SU(2) electrons at fillings 1/5, 9/10 and 3/2 of graphene's N = 2 Landau level, above a metal gate

Electrons with two degenerate flavours on the infinite plane are confined to graphene's N = 2 Landau level, with ν particles per flux quantum. Lengths are in magnetic lengths ℓ, and energies in e²/ℓ. A metal plane at distance 0.8 gives each charge an opposite image. The pair potential is v(r) = 1/r − 1/√(r² + 2.56), with transform v̂(k) = 2π(1 − exp(−1.6k))/k. The level's form factor is F = 1 − (3/4)x + (1/16)x², with x = k². We bound ε, the least interaction energy per particle less the uniform mean field, over all flavour states, in this projected model.

Bounds are rounded outwards: lower ones and their terms down, and upper ones (the trial states' energies) up. Gaps and percentages come from the printed numbers.

The guiding centres Rⱼ have a structure factor s = ⟨|Σⱼ exp(ik·Rⱼ)|²⟩/N ≥ 0, averaged over angles and without the mean density's peak. Write x = k² and [f] = ∫s f exp(−x/2) dx. A particle has on average aₘ = 2ν − 2(−1)ᵐ + [Lₘ] ≥ 0 partners of relative angular momentum m, with Laguerre's Lₘ(x). Swapping a pair's flavours gives −(−1)ᵐ, so the SU(2) generators' structure factor, also nonnegative, has moments [Lₘ]′ = 3 − (3/2)aₘ for even m and −3 + (1/2)aₘ for odd m. Pairs of holes can't be negative in number either, so aₘ ≥ 12 − 12/ν for odd m and 4 − 4/ν for even m. With U = (1 − (3/4)x + (1/16)x²)² v̂/(4π), ε = ε₀ + [U]/2, where ε₀ = −½∫U exp(−x/2) dx = −0.17552, rounded down. Since s ≥ 0, any W ≤ U has [W] ≤ [U], and any Y ≥ 0 has [Y] ≥ 0. A certificate is a W whose moment the constraints bound from below. Interval arithmetic proves each inequality for all x > 0.

ν = 1/5.
W = 0.1085L₀ + 0.02645L₁ + 0.0617L₂ + 0.05035L₃ + 0.02565L₄ + 0.00515L₅ = 0.2778 − 0.42925x + 0.41815x²/2 − 0.20445x³/6 + 0.0514x⁴/24 − 0.00515x⁵/120 ≤ U
Y = 0.0004L₀ − 0.0001L₁ + 0.0002L₂ − 0.0001L₃ + 0.0001L₄ − 0.0001L₅ = 0.0004 + 0.0001x − 0.0005x²/2 + 0.0007x³/6 − 0.0004x⁴/24 + 0.0001x⁵/120 ≥ 0

x | 0.5 | 1 | 1.5 | 2.5 | 4 | 5.7 | 9.5 | 13.8
U | 0.1966 | 0.0390 | 0.0001 | 0.0683 | 0.2398 | 0.3172 | 0.0378 | 0.8746
W | 0.1113 | 0.0256 | −0.0001 | 0.0584 | 0.2295 | 0.3160 | −0.0229 | 0.8121
Y | 0.0004 | 0.0004 | 0.0003 | 0.0003 | 0.0009 | 0.0019 | 0.0075 | 0.0734

So [W] − [Y]′ = 0.2248 − 0.5556ν + 0.1091a₀ + 0.0265a₁ + 0.062a₂ + 0.0504a₃ + 0.0258a₄ + 0.0052a₅, and ε ≥ −0.17552 + 0.05684 = −0.11868.

ν = 9/10. No short certificate was found that gains much.

ν = 3/2.
W = 0.05251L₀ − 0.000005L₁ + 0.034345L₂ + 0.028325L₃ + 0.013665L₄ + 0.000845L₅ = 0.129685 − 0.212545x + 0.20976x²/2 − 0.091435x³/6 + 0.01789x⁴/24 − 0.000845x⁵/120 ≤ U
Y = 0.00002L₀ − 0.00001L₁ + 0.00001L₂ − 0.00001L₃ + 0.00001L₄ − 0.00001L₅ = 0.00001 + 0.00003x − 0.00006x²/2 + 0.00007x³/6 − 0.00004x⁴/24 + 0.00001x⁵/120 ≥ 0

x | 0.5 | 1 | 1.6 | 2.4 | 4 | 9.2 | 9.6 | 15
U | 0.1966 | 0.0390 | 0.0005 | 0.0572 | 0.2398 | 0.0609 | 0.0310 | 1.873
W | 0.0478 | 0.0075 | 0.0005 | 0.0372 | 0.1659 | 0.0608 | 0.0294 | 1.497
Y | 0.00002 | 0.00002 | 0.00002 | 0.00002 | 0.0001 | 0.0004 | 0.0005 | 0.0120

So [W] − [Y]′ ≥ 0.00427 + 0.05254(a₀ − 4/3) + 0.03436(a₂ − 4/3) + 0.02833(a₃ − 4) + 0.01368(a₄ − 4/3) + 0.00085(a₅ − 4), and ε ≥ −0.17552 + 0.00213 = −0.17339.

Upper bounds come from Hartree–Fock states with full flavours and one partly filled. Uniform occupation f of a flavour gives its particles fε₀. Each crystal starts as named and is iterated towards self-consistency, which changes its pattern where marked. One crystal with nearly the same aₘ as another is left out.

State | ν = 1/5 | ν = 9/10 | ν = 3/2
uniform occupation | −0.0351 | −0.1579 | −0.1462
stripes | −0.0847 (period 5.3) | −0.1621 (period 6) | −0.1604 (period 5.6)
triangular Wigner crystal | −0.0997 | −0.1633 (of holes) | −0.1522
triangular crystal of 2-particle bubbles | −0.0781 | −0.1629 (of holes, relaxed to a honeycomb) | −0.1587
triangular crystal of 3-particle bubbles | – | – | −0.1591
triangular crystal of 4-particle bubbles | – | – | −0.1572

Optimized lower bounds follow, first from the pair constraints up to a given m, and last with one group of them left out.

Constraints | ν = 1/5 | ν = 9/10 | ν = 3/2 | Time
s ≥ 0 alone | −0.1756 | −0.1756 | −0.1756 | –
m ≤ 1 | −0.1756 | −0.1756 | −0.1756 | 0.05 s
m ≤ 3 | −0.1526 | −0.1756 | −0.1752 | 0.07 s
m ≤ 5 | −0.1166 | −0.1756 | −0.1734 | 0.09 s
m ≤ 7 | −0.1142 | −0.1756 | −0.1731 | 0.1 s
m ≤ 11 | −0.1142 | −0.1755 | −0.1731 | 0.2 s
m ≤ 15 | −0.1141 | −0.1755 | −0.1730 | 0.3 s
m ≤ 19 | −0.1139 | −0.1755 | −0.1730 | 0.4 s
m ≤ 19 without aₘ ≥ 0 | −0.1756 | −0.1756 | −0.1730 | –
m ≤ 19 without the flavour channel | −0.1139 | −0.1755 | −0.1730 | –
m ≤ 19 without hole pairs | – | – | −0.1756 | –

With gaps relative to the best trial energy:
At ν = 1/5, −0.1139 ≤ ε ≤ −0.0997 (14%); at maximal polarization, the pair constraints of the one partly filled flavour give ε ≥ −0.1137.
At ν = 9/10, −0.1755 ≤ ε ≤ −0.1633 (7.5%); at maximal polarization, the pair constraints of the one partly filled flavour give ε ≥ −0.1635.
At ν = 3/2, −0.1730 ≤ ε ≤ −0.1604 (7.9%); at maximal polarization, the pair constraints of the one partly filled flavour give ε ≥ −0.1726.

The first amplitudes at the relaxations' optima are uncertified, and 0 means under 0.0005. They're left out for ν = 9/10.

m | 0 | 1 | 2 | 3 | 4 | 5 | 6 | 7
pseudopotential Vₘ | 0.209 | 0.101 | 0.121 | 0.0966 | 0.0625 | 0.0329 | 0.0215 | 0.0153
ν = 1/5: aₘ with pair constraints | 0 | 0 | 0 | 0 | 0 | 0 | 0 | 0
in the best trial state | 0 | 0.01 | 0 | 0.17 | 0 | 0.70 | 0 | 1.39
ν = 3/2: aₘ with pair constraints | 1.33 | 4.61 | 1.33 | 4.00 | 1.33 | 4.57 | 2.69 | 4.00